A particle in a wavy disc with the harmonics 2, 4 and 5

A hard wall follows (1.5ρ cos t, ρ sin t), with ρ = 1 − 0.1 cos 2t − 0.05 cos 4t + 0.05 cos 5t. Bound the lowest eigenvalue λ of the continuum −∇² inside.

Bounds, including those on the sums u and v, are rounded outwards (lower ones down, upper ones up). Percentages come from the printed bounds.

The area is 1.51125π, so Faber–Krahn gives λ ≥ 3.826. In polar coordinates, these two sums solve −∇²ψ = k²ψ exactly, for k = 1.97 and 2.04:

u = J₀(1.97r) + 0.01 J₁(1.97r) cos θ + 0.41 J₂(1.97r) cos 2θ − 0.27 J₃(1.97r) cos 3θ − 0.74 J₄(1.97r) cos 4θ + 2.5 J₅(1.97r) cos 5θ
v = J₀(2.04r) + 0.08 J₁(2.04r) cos θ + 0.32 J₂(2.04r) cos 2θ − 0.09 J₃(2.04r) cos 3θ − 0.89 J₄(2.04r) cos 4θ + 2.5 J₅(2.04r) cos 5θ

Along the part of the wall that symmetry doesn't repeat, with each term rounded to three decimals and left out if that gives zero:

t | r, θ | u on the wall | v on the wall
0° | 1.350, 0.0° | −0.124 + 0.005 + 0.191 − 0.067 − 0.067 + 0.064 = 0.002 | −0.166 + 0.034 + 0.152 − 0.024 − 0.090 + 0.075 = −0.019
15° | 1.327, 10.1° | −0.103 + 0.005 + 0.177 − 0.055 − 0.048 + 0.038 = 0.014 | −0.145 + 0.035 + 0.141 − 0.020 − 0.065 + 0.044 = −0.010
30° | 1.297, 21.1° | −0.075 + 0.005 + 0.138 − 0.028 − 0.006 − 0.014 = 0.020 | −0.118 + 0.034 + 0.110 − 0.010 − 0.008 − 0.016 = −0.008
45° | 1.293, 33.7° | −0.072 + 0.004 + 0.071 + 0.012 + 0.041 − 0.052 = 0.004 | −0.115 + 0.031 + 0.057 + 0.004 + 0.055 − 0.061 = −0.029
60° | 1.260, 49.1° | −0.040 + 0.003 − 0.026 + 0.048 + 0.051 − 0.020 = 0.016 | −0.083 + 0.025 − 0.021 + 0.017 + 0.069 − 0.023 = −0.016
75° | 1.155, 68.1° | 0.068 + 0.002 − 0.121 + 0.043 − 0.002 + 0.030 = 0.020 | 0.025 + 0.016 − 0.098 + 0.016 − 0.002 + 0.035 = −0.008
90° | 1.050, 90.0° | 0.185 − 0.151 − 0.028 = 0.006 | 0.143 − 0.123 − 0.039 = −0.019
105° | 1.055, 111.9° | 0.179 − 0.002 − 0.109 − 0.035 − 0.001 − 0.020 = 0.012 | 0.137 − 0.017 − 0.089 − 0.013 − 0.002 − 0.023 = −0.007
120° | 1.203, 130.9° | 0.018 − 0.003 − 0.025 − 0.044 + 0.044 + 0.016 = 0.006 | −0.025 − 0.027 − 0.020 − 0.016 + 0.059 + 0.019 = −0.010
135° | 1.384, 146.3° | −0.154 − 0.004 + 0.074 − 0.013 + 0.051 + 0.070 = 0.024 | −0.194 − 0.027 + 0.059 − 0.005 + 0.069 + 0.081 = −0.017
150° | 1.417, 158.9° | −0.182 − 0.004 + 0.145 + 0.033 − 0.008 + 0.021 = 0.005 | −0.221 − 0.028 + 0.115 + 0.012 − 0.011 + 0.024 = −0.109
165° | 1.289, 169.9° | −0.067 − 0.005 + 0.174 + 0.052 − 0.044 − 0.033 = 0.077 | −0.110 − 0.036 + 0.139 + 0.019 − 0.059 − 0.039 = −0.086
180° | 1.200, 180.0° | 0.021 − 0.005 + 0.174 + 0.052 − 0.045 − 0.038 = 0.159 | −0.022 − 0.041 + 0.140 + 0.019 − 0.061 − 0.044 = −0.009

A fine grid with a bound on the second derivative proves u ≥ 0.0016 and v ≤ −0.0042 on the whole wall. As v(0) = 1, a nodal domain of v lies inside, so λ ≤ 2.04² = 4.1616. If u were negative somewhere inside, that nodal domain would have the level 1.97², and so by Faber–Krahn an area of at least 1.490π. For r ≤ 0.2, |Jₘ(x)| ≤ (x/2)ᵐ/m! gives u ≥ J₀(0.394) − 0.011 > 0. The remaining area 1.47125π is too small. So u is positive, and by Barta λ ≥ 1.97² = 3.8809. Linear programs for the coefficients, which must leave a margin for the gaps in the grid, give:

highest order | lower | upper | gap/upper | time
0 | 2.83 | 5.42 | 48% | 0.3 s
1 | 2.98 | 5.25 | 43% | 0.4 s
2 | 3.43 | 4.47 | 23% | 0.4 s
4 | 3.67 | 4.33 | 15% | 0.6 s
7 | 3.92 | 4.12 | 4.9% | 0.9 s
11 | 3.988 | 4.058 | 1.7% | 1.3 s
17 | 4.004 | 4.045 | 1.0% | 1.9 s

The best lower bound, 4.004, beats Faber–Krahn by 4.7%.